⁷³Br in the p3/2–f5/2–p1/2 shell model with pairing and quadrupole forces, spin 7/2

⁷³Br is modelled as seven protons and ten neutrons outside an inert ⁵⁶Ni core, in the finite basis of the orbits 1p3/2, 0f5/2 and 1p1/2 at ε = 0, 0.8 and 1.1 MeV. They interact only through isovector pairing of time-reversed states, with G = 0.2 MeV (so that a J = 0 pair in one orbit gains (j + ½)G), and the force −0.1 MeV·(r₁r₂/b²)² P₂(cos θ₁₂) between distinct nucleons, for oscillator orbitals of length b. Bound E, the lowest of the 1,188 levels with spin I = 7/2.

Bounds are rounded outwards (lower ones down, upper ones up). Gaps come from the printed numbers, and each set of other percentages is rounded to sum to 100%, counting any unlisted rest.

Diagonal elements of the interaction V, in MeV:
p3/2–p3/2, J = 0…3: −0.81, −0.08, 0.24, −0.08
p3/2–f5/2, J = 1…4: −0.35, 0.10, 0.20, −0.15 (T = 0) and −0.30, −0.01, 0.31, −0.08 (T = 1)
p3/2–p1/2, J = 1, 2: −0.41, −0.08 (T = 0) and 0.41, 0.08 (T = 1)
f5/2–f5/2, J = 0…5: −1.06, −0.30, −0.05, 0.19, 0.23, −0.17
f5/2–p1/2, J = 2, 3: 0.06, −0.28 (T = 0) and −0.06, 0.28 (T = 1)
p1/2–p1/2, J = 0, 1: −0.20, 0
Between J = 0 pairs in p3/2, f5/2, p1/2, V ≈ [−0.81, −0.59, −0.86; −0.59, −1.06, −0.83; −0.86, −0.83, −0.20].

Average over all determinants of protons (p3/2)⁴ (f5/2)³, neutrons (p3/2)⁴ (f5/2)⁶. Pair counts times means of the unrounded V, isospin 0 then 1, are 10·(−0.081) + 18·0.068 for p3/2–p3/2, 18·(−0.020) + 54·0.020 for p3/2–f5/2 and 10.5·(−0.066) + 25.5·0.053 for f5/2–f5/2. With Σε = 7.2, this centroid, taken without regard to spin, is 8.99.

H is the sum over 136 pairs of V + (ε₁ + ε₂)/16, whose lowest eigenvalues, with their (J, T), are at least −2.155 (0, 1), −0.964 (1, 0), −0.785 (1, 0), −0.689 (2, 0) and −0.657 (2, 1). So E ≥ 136·(−2.155) ≥ −293.08. By Sasaki's bound one pair state holds at most (17 − 1)/2 = 8 pairs, so filling the multiplets gives E ≥ 24·(−2.155) + 24·(−0.964) + 24·(−0.785) + 40·(−0.689) + 24·(−0.657) ≥ −137.03.

Minimizing ⟨H⟩ over two-body density matrices that obey necessary conditions gives a lower bound. Coupled to good angular momentum, the matrix has 63 entries, with ⟨I²⟩ = 63/4 (which fixes the spin only on average) and ⟨T²⟩ ≥ 15/4. D, Q and G require ⟨O†O⟩ ≥ 0 for O = aa, a†a† and a†a, and T1 and T2 require ⟨O†O + OO†⟩ ≥ 0 for a†a†a† and a†a†a, in blocks labelled by the rank and isospin of O. Where a row's optimum clearly violates a block not yet imposed, one is named. The last row gives up isospin averaging, to fix exactly Z = 7 valence protons.
conditions | blocks, largest size | E ≥ | gap | violated eigenvalue | time
D | 10, 5 | −182.68 | 6673% | G(1, 0): −20 | 30 ms
DQ | 20, 5 | −18.87 | 884% | G(1, 0): −2.5 | 40 ms
DG | 22, 8 | −3.76 | 351% | Q(3, 0): −0.19 | 60 ms
DQG | 32, 8 | 1.64 | 160% | T2(1/2, 1/2): −0.19 | 80 ms
+T1 | 45, 22 | 1.71 | 157% | T2(1/2, 1/2): −0.17 | 0.2 s
+T2 | 60, 66 | 3.70 | 87% | – | 1 s
+sharp Z | 64, 130 | 4.66 | 53% | – | 13 s
From above, diagonalization (3,663 states, 0.8 s) gives 6.16. So 4.66 ≤ E ≤ 6.16 MeV, with the lower bound from the +sharp Z row, whose own certificate isn't printed. Gaps to that upper bound are shares of 2.83 MeV, the trial state's gain below the centroid.

In the trial state, the DQG certificate's squares make up its gap of 4.52 MeV (G 66%, Q 34%). Of its 12 G blocks, these matter most. Listed, from unrounded values, are the lowest eigenvalue at the DQ optimum, the MeV lost if the block is dropped, its squares' value in the trial state, and the main transitions in its leading square.
block | eigenvalue | loss | value | transitions
(1, 0) | −2.50 | 2.2 | 0.89 | 42% f5/2→p3/2, 37% p3/2→p3/2, 17% p3/2→f5/2
(2, 0) | −1.60 | 0.93 | 0.68 | 40% p1/2→f5/2, 16% p1/2→p3/2, 16% f5/2→p1/2
(3, 0) | −1.05 | 0.79 | 0.59 | 56% p1/2→f5/2, 20% f5/2→p1/2, 11% f5/2→f5/2
(1, 1) | −0.62 | 0.37 | 0.66 | 32% p1/2→p1/2, 28% f5/2→p3/2, 15% f5/2→f5/2
(2, 1) | −0.30 | 0.029 | 0.15 | 51% p1/2→f5/2, 24% p1/2→p3/2, 8% f5/2→p3/2

The orbits' occupations (uncertified), and the number of pairs in the fullest J = 0 isotriplet:
optimum | p3/2 | f5/2 | p1/2 | pairs
DQ | 6.16 | 8.84 | 2.00 | 15.13
DQG | 6.45 | 8.73 | 1.82 | 3.81
+T1 | 6.39 | 8.65 | 1.97 | 3.92
+T2 | 6.69 | 8.80 | 1.51 | 3.25
diagonalization | 6.46 | 8.55 | 1.99 | 2.28

The lowest level of each of these spins, with the same H, has these two lower bounds and upper bound:
I | DQG | +T2, proton number fixed exactly | E ≤
1/2 | 0.80 | 3.66 | 5.38
3/2 | 0.96 | 3.85 | 5.32
5/2 | 1.24 | 4.18 | 5.18
7/2 | 1.64 | 4.66 | 6.16
9/2 | 2.17 | 5.29 | 6.36
11/2 | 2.82 | 6.09 | 7.23
13/2 | 3.60 | 7.07 | 8.24
These figures can't order I = 1/2, 3/2 or 7/2 against I = 5/2. Above the I = 5/2 level, I = 9/2 lies at 0.11 to 2.18, I = 11/2 lies at 0.91 to 3.05 and I = 13/2 lies at 1.89 to 4.06 MeV. A mixture of the I = 5/2 and 9/2 trial states has the same ⟨I²⟩ as I = 7/2 and an energy of at most 5.70, so no further positivity condition could lift that spin's bound above that energy.